He⁺ in a hard sphere with an electric field and a magnetic field

In atomic units and without spin, H = ½(p + A)² − 2/r + 20z, with A = 4(−y, x, 0), in the continuum ball r < 1, with ψ = 0 at its wall. Enclose E, the lowest level with L_z = −2. Levels are counted within that sector.

Bounds are rounded outwards (lower ones and floors down, upper ones up). Gaps come from the printed numbers.

Split off U = 20z + 8(x² + y²), which is at least −20 in the ball. The rest, including 4L_z, separates, and local energies bound its first levels:
level | orbital | at least | with U = −20
1 | 3d | 5.31 | −14.69
2 | 4f | 13.36 | −6.64
3 | 5g | 22.58 | 2.58
4 | 4d | 29.25 | 9.25
5 | 6h | 32.98 | 12.98
6 | 5f | 42.52 | 22.52

Try f = r²(1 − r)Y(2, −2), where Y(ℓ, m) are normalized spherical harmonics with Condon–Shortley signs.
  zY(2, −2) = r[(√7/7)Y(3, −2)], and ⟨r⟩ = 7/10.
  (x² + y²)Y(2, −2) = r²[(6/7)Y(2, −2) − (2√3/21)Y(4, −2)], and ⟨r²⟩ = 28/55.
With ⟨½p²⟩ = 18 and ⟨1/r⟩ = 3/2, E ≤ 18 − 3 − 8 + 192/55 ≤ 10.50, and the variance is 188.7. Temple's bound E ≥ ⟨H⟩ − variance/(ρ − ⟨H⟩) needs a floor ρ under level 2 but above ⟨H⟩, and −6.64 is too low.

To raise it, replace U by sU − 20(1 − s), so that every level rises with s. A floor ρ for one level then stays valid at larger s. There, each negative root of (H − ρ)v = μ(H − ρ)²v in a basis gives a floor ρ + 1/μ for one of the levels below (Lehmann). With 105 polynomials, and each s chosen beforehand from their Ritz values:
s | floor used | new floors, from level 1 | seconds, given the matrices
0.4 | 22.52 for level 6 | −6.03, 2.20, 11.50, 18.09, 21.95 | 0.005
0.55 | 21.95 for level 5 | −3.04, 5.42, 14.81, 21.30 | 0.005
0.8 | 21.30 for level 4 | 1.65, 10.65, 20.26 | 0.004
1 | 20.26 for level 3 | 5.15, 14.71 | 0.004
With ρ = 14.71 as the floor for level 2, the single function f gives E ≥ 10.491 − 188.7/4.219 ≥ −35. Three orthogonal functions, each normalized, do better:
function | row of H | row of H² | coefficient
r²(1 − r)Y(2, −2) | 10.491, 8.501, 5.394 | 298.76, 822.80, 176.80 | 20
r²(1 − r)(r − 7/10)Y(2, −2) | 8.501, 39.618, 1.952 | 822.80, 3396.72, 225.04 | −5
r³(1 − r)Y(3, −2) | 5.394, 1.952, 19.827 | 176.80, 225.04, 880.80 | −1
That mixture has ⟨H⟩ ≈ 3310.237/426 ≈ 7.771, ⟨H²⟩ ≈ 35921.2/426 ≈ 84.32 and variance 23.9, so 4.3 ≤ E ≤ 7.8.

Lehmann's lower bound is Temple's for the best mixture. Here it and Ritz's upper bound use polynomials in r, x, y and z that vanish at the wall, and Δ ≈ 9.56 is the distance to level 2.
degree | functions | Lehmann from 14.71 | Ritz | gap/Δ | seconds, given the matrices
3 | 1 | −35 | 11 | 4.8 | 0.003
4 | 3 | 4.3 | 6.5 | 0.23 | 0.004
5 | 6 | 4.99 | 5.44 | 0.047 | 0.004
6 | 10 | 5.139 | 5.200 | 0.0064 | 0.004
7 | 15 | 5.1556 | 5.1624 | 7.1e-4 | 0.004
9 | 28 | 5.15785 | 5.15808 | 2.4e-5 | 0.004
11 | 45 | 5.1580522 | 5.1580539 | 1.8e-7 | 0.004
The first floor, −6.64, is below E itself.

The best function has ⟨z⟩ ≈ −0.276 (f has 0) and ⟨x² + y²⟩ ≈ 0.320 (f has 0.436), and its largest weights are 0.7067 on Y(2, −2), 0.2500 on Y(3, −2), 0.0393 on Y(4, −2), 0.0037 on Y(5, −2) and 2.4e-4 on Y(6, −2) (uncertified).

Scaling the applied fields:
factor | steps in s | level 2's floor before | after | lower | upper
0.1 | 1 | 18.56 | 20.58 | 12.5091 | 12.5092
0.3 | 1 | 12.96 | 19.09 | 10.9012 | 10.9013
0.7 | 2 | 1.76 | 16.44 | 7.6490 | 7.6491
1 | 4 | −6.64 | 14.71 | 5.1580 | 5.1581
1.3 | 5 | −15.04 | 13.15 | 2.6049 | 2.6050